⁶⁸Zn in the p3/2–f5/2–p1/2 shell model with pairing and quadrupole forces, spin 2

⁶⁸Zn is modelled as two protons and ten neutrons outside an inert ⁵⁶Ni core, in the finite basis of the orbits 1p3/2, 0f5/2 and 1p1/2 at ε = 0, 0.8 and 1.1 MeV. They interact only through isovector pairing of time-reversed states, with G = 0.3 MeV (so that a J = 0 pair in one orbit gains (j + ½)G), and the force −0.1 MeV·(r₁r₂/b²)² P₂(cos θ₁₂) between distinct nucleons, for oscillator orbitals of length b. Bound E, the lowest of the 143 levels with spin I = 2.

Bounds are rounded outwards (lower ones down, upper ones up). Gaps come from the printed numbers, and each set of other percentages is rounded to sum to 100%, counting any unlisted rest.

Diagonal elements of the interaction V, in MeV:
p3/2–p3/2, J = 0…3: −1.00, −0.08, 0.24, −0.08
p3/2–f5/2, J = 1…4: −0.35, 0.10, 0.20, −0.15 (T = 0) and −0.30, −0.01, 0.31, −0.08 (T = 1)
p3/2–p1/2, J = 1, 2: −0.41, −0.08 (T = 0) and 0.41, 0.08 (T = 1)
f5/2–f5/2, J = 0…5: −1.36, −0.30, −0.05, 0.19, 0.23, −0.17
f5/2–p1/2, J = 2, 3: 0.06, −0.28 (T = 0) and −0.06, 0.28 (T = 1)
p1/2–p1/2, J = 0, 1: −0.30, 0
Between J = 0 pairs in p3/2, f5/2, p1/2, V ≈ [−1.00, −0.83, −1.00; −0.83, −1.36, −1.00; −1.00, −1.00, −0.30].

Average over all determinants of protons (p3/2)², neutrons (p3/2)⁴ (f5/2)⁶. Pair counts times means of the unrounded V, isospin 0 then 1, are 5·(−0.0810) + 10·0.0350 for p3/2–p3/2, 6·(−0.0200) + 30·0.0200 for p3/2–f5/2 and 15·0.0326 for f5/2–f5/2. With Σε = 4.8, this centroid, taken without regard to spin, is 5.71.

H is the sum over 66 pairs of V + (ε₁ + ε₂)/11, whose lowest eigenvalues, with their (J, T), are at least −2.715 (0, 1), −0.928 (1, 0), −0.762 (1, 0), −0.654 (2, 0) and −0.620 (2, 1). So E ≥ 66·(−2.715) ≥ −179.19. By Yang's bound one pair state holds at most 12·14/(2·24) = 7/2 pairs, so filling the multiplets gives E ≥ (21/2)·(−2.715) + (21/2)·(−0.928) + (21/2)·(−0.762) + (35/2)·(−0.654) + 17·(−0.620) ≥ −68.24.

Minimizing ⟨H⟩ over two-body density matrices that obey necessary conditions gives a lower bound. Coupled to good angular momentum, the matrix has 63 entries, with ⟨I²⟩ = 6 (which fixes the spin only on average) and ⟨T²⟩ ≥ 20. D, Q and G require ⟨O†O⟩ ≥ 0 for O = aa, a†a† and a†a, and T1 and T2 require ⟨O†O + OO†⟩ ≥ 0 for a†a†a† and a†a†a, in blocks labelled by the rank and isospin of O. Where a row's optimum clearly violates a block not yet imposed, one is named. The last row gives up isospin averaging, to fix exactly Z = 2 valence protons.
conditions | blocks, largest size | E ≥ | gap | violated eigenvalue | time
D | 10, 5 | −105.22 | 5832% | G(1, 0): −8.4 | 30 ms
DQ | 20, 5 | −99.90 | 5548% | G(1, 0): −5.0 | 40 ms
DG | 22, 8 | −5.67 | 509% | Q(3, 0): −0.034 | 70 ms
DQG | 32, 8 | −5.54 | 502% | T2(3/2, 1/2): −0.32 | 80 ms
+T1 | 45, 22 | −0.43 | 228% | T2(5/2, 1/2): −0.084 | 0.2 s
+T2 | 60, 66 | 0.91 | 157% | – | 0.8 s
+sharp Z | 64, 130 | 2.50 | 72% | – | 12 s
From above, diagonalization (497 states, 60 ms) gives 3.84. So 2.50 ≤ E ≤ 3.84 MeV, with the lower bound from the +sharp Z row, whose own certificate isn't printed. Gaps to that upper bound are shares of 1.87 MeV, the trial state's gain below the centroid.

In the trial state, the DQG certificate's squares make up its gap of 9.38 MeV (G 69%, Q 25%, D 6%). Of its 12 G blocks, these matter most. Listed, from unrounded values, are the lowest eigenvalue at the DQ optimum, the MeV lost if the block is dropped, its squares' value in the trial state, and the main transitions in its leading square (where that is well determined).
block | eigenvalue | loss | value | transitions
(1, 0) | −5.00 | 6.1 | 0.99 | 78% f5/2→p3/2, 14% p3/2→p3/2
(3, 0) | −2.88 | 4.8 | 1.07 | 31% f5/2→p1/2, 31% p1/2→f5/2, 21% f5/2→f5/2
(2, 0) | −3.81 | 3.8 | 1.34 | 44% f5/2→p3/2, 16% p1/2→p3/2, 13% p3/2→p1/2
(5, 0) | −1.54 | 0.74 | 0.26 | 100% f5/2→f5/2
(0, 0) | 2.45 | 0.65 | 0.21 | –
(4, 0) | −2.14 | 0.46 | 0.33 | 50% p3/2→f5/2, 50% f5/2→p3/2
(1, 1) | −1.66 | 0.22 | 1.27 | 41% p1/2→p1/2, 21% p3/2→f5/2, 21% f5/2→p3/2
(2, 1) | −0.94 | 0.046 | 0.86 | 21% f5/2→p1/2, 21% p1/2→f5/2, 14% p3/2→p1/2

The orbits' occupations (uncertified), and the number of pairs in the fullest J = 0 isotriplet:
optimum | p3/2 | f5/2 | p1/2 | pairs
DQ | 4.00 | 6.00 | 2.00 | 36.70
DQG | 4.00 | 6.00 | 2.00 | 2.95
+T1 | 4.78 | 5.87 | 1.34 | 2.67
+T2 | 4.98 | 5.96 | 1.06 | 2.25
diagonalization | 5.10 | 5.70 | 1.19 | 1.75

The lowest level of each of these spins, with the same H, has these two lower bounds and upper bound:
I | DQG | +T2, proton number fixed exactly | E ≤
0 | −5.76 | 2.01 | 2.19
2 | −5.54 | 2.50 | 3.84
4 | −5.01 | 3.85 | 4.76
6 | −4.05 | 6.13 | 7.25
8 | −2.11 | 9.52 | 9.53
Above the I = 0 level, I = 2 lies at 0.31 to 1.83, I = 4 lies at 1.66 to 2.75 and I = 6 lies at 3.94 to 5.24 MeV, and I = 8 lies above it too. A mixture of the I = 0 and 8 trial states has the same ⟨I²⟩ as I = 2 and an energy of at most 2.81, so no further positivity condition could lift that spin's bound above that energy.